Delsarte–Yudin and Cohn–Woo three-point bounds for 43 particles on the sphere S⁵ with the long-range repulsion −r

N = 43 classical particles lie on the unit sphere in ℝ⁶, and r is the chord between two. The energy E sums −r over all 903 pairs, and E₀ is its minimum.

Bounds are rounded outwards (lower ones down, upper ones up). The percentages that pairs and triples leave or close come from the printed bounds, and shares of the slack are rounded so that they add up.

With t = x·y = 1 − r²/2, a pair has f(t) = −(2 − 2t)^(1/2). The zonal polynomials of S⁵ are P₁ = t, P₂ = (6t² − 1)/5, P₃ = (8t³ − 3t)/5, P₄ = (80t⁴ − 48t² + 3)/35, P₅ = (24t⁵ − 20t³ + 3t)/7, P₆ = (112t⁶ − 120t⁴ + 30t² − 1)/21, … By the addition theorem, each structure factor S_k = 1 + (2/43) Σ_pairs P_k(t) is a sum of squares. For h = Σ c_k P_k,
E = 924.5 c₀ − 21.5 h(1) + Σ_pairs (f − h) + 21.5 Σ_(k≥1) c_k S_k,
so E₀ ≥ 924.5 c₀ − 21.5 h(1) if h ≤ f and c₁, c₂, … ≥ 0.

Where should h touch f? The uniform moments are ⟨t^j⟩ = 0, 1/6, 0, 1/16, 0, 1/32, … If S₁ to S_m vanished, a particle's 42 partners would have Σ t^j = 43⟨t^j⟩ − 1 = −1, 37/6, −1, 27/16, −1, 11/32, … up to j = m. Rule m, the Gauss or Radau quadrature for these sums, puts w partners at each root t of a polynomial. As f's derivatives are nonnegative, its Hermite interpolant there is an h ≤ f. Each has c_k ≥ 0, and proves E₀ ≥ 21.5 Σ w f. The last column is the rule's own 1 + Σ w P_(m+1)(t), which no real configuration can make negative. All entries are calculated from the unrounded t and w.
m | polynomial | t (w) | f(t) | lower bound | S_(m+1)
1 | 42t + 1 | −0.024 (42) | −1.431 | −1292.2 | −7.4
2 | (t + 1)(246t − 31) | −1 (5.59), 0.126 (36.41) | −2.000, −1.322 | −1275.32 | −7.2
3 | 216t² + 30t − 31 | −0.455 (18.51), 0.316 (23.49) | −1.706, −1.170 | −1269.628 | −1.5
4 | (t + 1)(248t² − 2t − 31) | −1 (1.05), −0.350 (20.64), 0.358 (20.31) | −2.000, −1.643, −1.133 | −1269.1338 | −0.12
5 | 128t³ + 120t² − 18t − 15 | −0.956 (1.28), −0.341 (20.58), 0.360 (20.13) | −1.978, −1.638, −1.132 | −1269.1217 | 3.8
At m = 6, the rule has a root outside (−1, 1). Rule 5 has S₇ = 0.56, S₈ = 0.18, S₉ = 0.55, S₁₀ = 1.7, S₁₁ = 0.85, and nothing negative up to k = 20, so by duality those degrees add nothing.

For an explicit h of degree 5, round the nodes to −0.95, −0.95, −0.35, −0.35, 0.35, 0.35 (doubled where h is tangent). Calculated unrounded and shown to 7 decimals, f's divided differences are
order 0: −1.9748418, −1.9748418, −1.6431677, −1.6431677, −1.1401754, −1.1401754
order 1: 0.5063697, 0.5527902, 0.6085806, 0.7185604, 0.877058
order 2: 0.0773675, 0.0929841, 0.1571139, 0.2264252
order 3: 0.0260278, 0.0493306, 0.0990162
order 4: 0.0179253, 0.0382197
order 5: 0.0156111
h = −1.9748418 + 0.5063697(t + 0.95) + 0.0773675(t + 0.95)² + 0.0260278(t + 0.95)²(t + 0.35) + 0.0179253(t + 0.95)²(t + 0.35)² + 0.0156111(t + 0.95)²(t + 0.35)²(t − 0.35)
= −1.4143672 + 0.7066651t + 0.1787723t² + 0.0951915t³ + 0.0530502t⁴ + 0.0156111t⁵
= −1.3812562 + 0.745289 P₁ + 0.175502 P₂ + 0.0676254 P₃ + 0.0232095 P₄ + 0.0045532 P₅.
Here f − h = (t + 0.95)²(t + 0.35)²(t − 0.35)² f⁽⁶⁾(ξ)/720 ≥ 0, h(1) = −0.3650771 and E₀ ≥ −1269.123.

Could real particles follow rule 5? Call its shells A, B, C. The polynomials ℓ_a = Σ ℓ_ak P_k that are 1 on shell a and 0 on the others are 0.0545 − 0.0234 P₁ + 1.0284 P₂, 0.4111 − 1.384 P₁ − 1.9326 P₂, 0.5344 + 1.4074 P₁ + 0.9042 P₂. Sums of their products would be uniform averages, so a pair in shell c, at t, would carry 43 Σ ℓ_ak ℓ_bk P_k(t)/n_k − ℓ_a(1)δ_bc − ℓ_b(1)δ_ac triangles with the other sides a and b, where n_k = 1, 6, 20 counts harmonics. The table uses the unrounded t and ℓ, and takes each triangle on one of its sides.
ab on c | Gram determinant | count
AA on A | −3.494 | 0.046
AB on A | −1.569 | −0.189
AC on A | −0.301 | 0.426
BB on A | −0.369 | 1.348
BC on A | 0.074 | 19.426
CC on A | −0.421 | 0.281
BB on B | 0.573 | 7.915
BC on B | 0.722 | 11.586
CC on B | 0.537 | 7.336
CC on C | 0.705 | 11.614
The count is negative for AB on A. The count is positive, although a negative determinant forbids the triangle, for AA on A, AC on A, BB on A and CC on A.

For three distinct particles x, y, z let u = x·y, v = x·z, p = y·z − uv and q = (1 − u²)(1 − v²). The zonal polynomials of the azimuths about x become Q₀ = 1, Q₁ = p, Q₂ = (5p² − q)/4, Q₃ = (7p³ − 3pq)/4, Q₄ = (21p⁴ − 14p²q + q²)/8, Q₅ = (33p⁵ − 30p³q + 5pq²)/8, … Averaged over triples, M_k[i, j] = 41⟨u^i v^j Q_k⟩ + ⟨u^(i+j) (1 − u²)^k⟩ is positive semidefinite, by the same addition theorem, and the Gram determinant requires q ≥ p². A semidefinite program adds this up to total degree D, and interval arithmetic verifies its bound.
D | moments | nearest shells t (w) with w > 0.06, uncertified | lower bound | seconds
10 | 66 | −1 (0.9), −0.92 (0.1), −0.37 (17.4), −0.18 (3.7), 0.36 (19.9) | −1269.1163 | 2.1
12 | 101 | …, −0.4 (9.2), −0.31 (11.2), 0.04 (0.7), 0.35 (15.2), 0.4 (4.7) | −1269.1123 | 1.3
14 | 146 | …, −0.5 (0.9), −0.35 (18.8), −0.09 (1), 0.28 (2.9), 0.37 (17.2) | −1269.1109 | 2.6
16 | 203 | …, −0.58 (0.2), −0.36 (19.2), −0.01 (2.3), 0.36 (14.6), 0.39 (4.8) | −1269.1047 | 8.1
At D = 16 the partners aren't all resolved into sharp shells. Each t is a group's mean, and the rms spread about the means is 0.03.

The best of 1000 numerical descents has, numerically, 4 kinds of site (16 + 16 + 10 + 1), with t from −0.997 to 0.426. Its verified energy gives −1269.1047 ≤ E₀ ≤ −1269.0632. Random positions average −1245.85, so the correlation energy (the amount that the upper bound saves) is 23.21. Pairs alone leave 0.25% of the correlation energy. Triples close 9.2% of that at D = 10, 16.1% at D = 12, 18.5% at D = 14 and 29.1% at D = 16, leaving 0.18%.

At D = 14 the gain over pairs (uncertified) falls to 92% without M₀, 44% without M₁, 56% without M₂ and 66% without M₃. It stays above 95% without any one of q ≥ p², M₄ and M₅. These tests don't cover the other constraints. At D = 16, S₁ to S₇ are 0, 0, 0, 0.00035, 0.053, 3.9, 0.052 in the relaxed optimum (where 0 means under 10⁻⁴) and 8.6×10⁻⁹, 0.00016, 0.0030, 0.039, 0.11, 3.7, 0.048 in the trial. On the trial, the certificate's slack comes from M₇ (23%), M₃ (23%), M₁ (18%), penalized triangles (14%), M₂ (8%), M₀ (7%), M₄ (6%) and smaller terms (1%). No pair's slack can exceed the gap, so interval bounds on it show that a ground state has every r ≥ 0.18.